Glauber dynamics of the Ising antiferromagnet on the stack of kagome layers

Every site of the stack of kagome layers (each site has 4 in-plane bonds and 2 interlayer bonds) has a spin + or −. A configuration's weight has a factor 3/5 per in-plane bond with equal spins and 9/10 per interlayer bond with equal spins. At rate 1 each site is redrawn given the rest. Bound the generator's least nonzero decay rate Δ, for all large periodic systems whose sides are multiples of 6 cells.

All bounds and ranges are rounded outwards (lower limits down, upper ones up). The percentage width comes from the printed bounds.

Dobrushin's bound. A one-site difference between two coupled copies heals at rate 1. It spreads to a neighbour no faster than its influence, the total variation by which it changes that neighbour's law. So Δ ≥ 1 − Σ influence. Throughout, outside neighbours are treated as independent, even if shared or adjacent, which only adds cases. A site's law, as one neighbour (the partner) changes, with one row for each value of its odds:
other neighbours | odds +:− without the partner | P(+) if the partner is +, − | influence (decimals rounded up)
in-plane bond (largest only):
in-plane +++, interlayer −− | 4:15 | 4/29, 4/13 | 64/377
in-plane ++−, interlayer ++ | 243:500 | 729/3229, 81/181 | 0.2218
in-plane ++−, interlayer +− | 3:5 | 9/34, 1/2 | 4/17
in-plane ++−, interlayer −− | 20:27 | 4/13, 100/181 | 576/2353
in-plane +−−, interlayer ++ | 27:20 | 81/181, 9/13 | 576/2353
in-plane +−−, interlayer +− | 5:3 | 1/2, 25/34 | 4/17
in-plane +−−, interlayer −− | 500:243 | 100/181, 2500/3229 | 0.2218
in-plane −−−, interlayer ++ | 15:4 | 9/13, 25/29 | 64/377
interlayer bond (largest only):
in-plane ++++, interlayer − | 18:125 | 81/706, 4/29 | 475/20474
in-plane +++−, interlayer + | 81:250 | 729/3229, 9/34 | 0.0390
in-plane +++−, interlayer − | 2:5 | 9/34, 4/13 | 19/442
in-plane ++−−, interlayer + | 9:10 | 81/181, 1/2 | 19/362
in-plane ++−−, interlayer − | 10:9 | 1/2, 100/181 | 19/362
in-plane +−−−, interlayer + | 5:2 | 9/13, 25/34 | 19/442
in-plane +−−−, interlayer − | 250:81 | 25/34, 2500/3229 | 0.0390
in-plane −−−−, interlayer + | 125:18 | 25/29, 625/706 | 475/20474
With the largest influences rounded up, 1 − (4·0.2448 + 2·19/362) is about −0.084, so it fails.

Pairs. Minus the generator is a sum H of projectors hₓ = 1 − (conditional average over site x), which commute unless adjacent, so H² ≥ H + Σ{h,h′} over bonds. Also {h,h′} ≥ −c(h + h′), with c the two sites' maximal correlation given the rest. The largest distinct values:
bond | their odds without each other | joint weights | c²
in-plane | 20:27, 20:27 | [[400,900], [900,729]] | 518400²/(1300·1629·1300·1629) = 0.0599
interlayer | 9:10, 9:10 | [[81,100], [100,100]] | 1900²/(181·200·181·200) = 361/131044
So the largest c on each bond equals the largest influence, and this gains nothing on Dobrushin.

The coefficient of h may depend on the other sites, which h leaves alone. An exact check shows {h,h′} + ah + a′h′ ≥ 0 with these a, listed by the site's odds without its partner, for partner +, −:
interlayer bond: 729:6250 → 0.0201, 0.0197; 6250:729 → 0.0197, 0.0201; 18:125 → 0.0232, 0.0236; 81:250 → 0.0396, 0.0388; 250:81 → 0.0388, 0.0396; 125:18 → 0.0236, 0.0232; 2:5 → 0.0428, 0.0435; 9:10 → 0.0531, 0.0521; 10:9 → 0.0521, 0.0531; 5:2 → 0.0435, 0.0428
in-plane bond: 2187:12500 → 0.2387, 0.1176; 12500:2187 → 0.1176, 0.2387; 27:125 → 0.2381, 0.1363; 243:500 → 0.2662, 0.2037; 500:243 → 0.2037, 0.2662; 125:27 → 0.1363, 0.2381; 4:15 → 0.237, 0.1564; 20:27 → 0.2506, 0.2409; 27:20 → 0.2409, 0.2506; 5:3 → 0.2228, 0.2591; 15:4 → 0.1564, 0.237; 3:5 → 0.2591, 0.2228
Over its bonds, a site's a add up, for example, to 0.0388 + 0.0428 + 0.1363 + 3·0.2591 = 0.9952 amid in-plane +++−, interlayer +−; 2·0.0435 + 0.1564 + 3·0.2506 = 0.9952 amid in-plane +++−, interlayer −−; 2·0.0531 + 2·0.2037 + 2·0.2409 = 0.9954 amid in-plane ++−−, interlayer ++; 0.0521 + 0.0521 + 2·0.2228 + 2·0.2228 = 0.9954 amid in-plane ++−−, interlayer +−; 2·0.0531 + 2·0.2037 + 2·0.2409 = 0.9954 amid in-plane ++−−, interlayer −−; 2·0.0435 + 3·0.2506 + 0.1564 = 0.9952 amid in-plane +−−−, interlayer ++; 0.0388 + 0.0428 + 0.1363 + 3·0.2591 = 0.9952 amid in-plane +−−−, interlayer +−. The largest possible sum is 0.9954, so Δ ≥ 0.0046.

Clusters. A semidefinite program shares the products in H² among the bonds and the connected sets of k sites, so that each set's Σb{h,h′} + Σah is ≥ 0 for every boundary. Then Δ ≥ 1 − Σa, summed over the sets that contain a site.
k | shapes | boundary cases | Δ ≥ (each a constant) | Δ ≥ (each a depends on the neighbours) | unknowns in the latter | seconds
2 | 2 | 133 | fails (≈ −0.084) | 0.00507 | 44 | 0.09
3 | 4 | 2235 | 0.417 | 0.446 | 241 | 5
Without the positive products of non-neighbours, k = 3 gives 0.446.

Upper bound. Δ ≤ ⟨H²⟩/⟨H⟩ for any test function. Take Σεₓuₓ, with u = 1, −1 on +, − and ε having phases in multiples of π/3 whose differences have mean cosine −1/2 on in-plane bonds and −1 on interlayer bonds (averaging over the pattern's symmetric images gives every such bond that mean). With dₓ = hₓuₓ, the ratio is 1 + 2Σ_bonds Re(ε*ε′)⟨dd′⟩/Σ_sites |ε|²⟨d²⟩. Each average lies between its extremes over all boundary conditions of a surrounding patch:
patch | ⟨d²⟩ | ⟨dd′⟩ in-plane | ⟨dd′⟩ interlayer | Δ ≤
12 sites (0.05 s) | 0.682 to 0.881 | 0.146 to 0.193 | 0.0251 to 0.0409 | 0.612
14 sites (0.08 s) | 0.693 to 0.878 | 0.148 to 0.192 | 0.0255 to 0.0408 | 0.605
20 sites (1 s) | 0.754 to 0.857 | 0.152 to 0.19 | 0.0265 to 0.0406 | 0.584
Per cell, the last is 1 + (−6·0.152 − 6·0.0265)/(3·0.857). So 0.446 ≤ Δ ≤ 0.584, a width of 24% of the upper bound.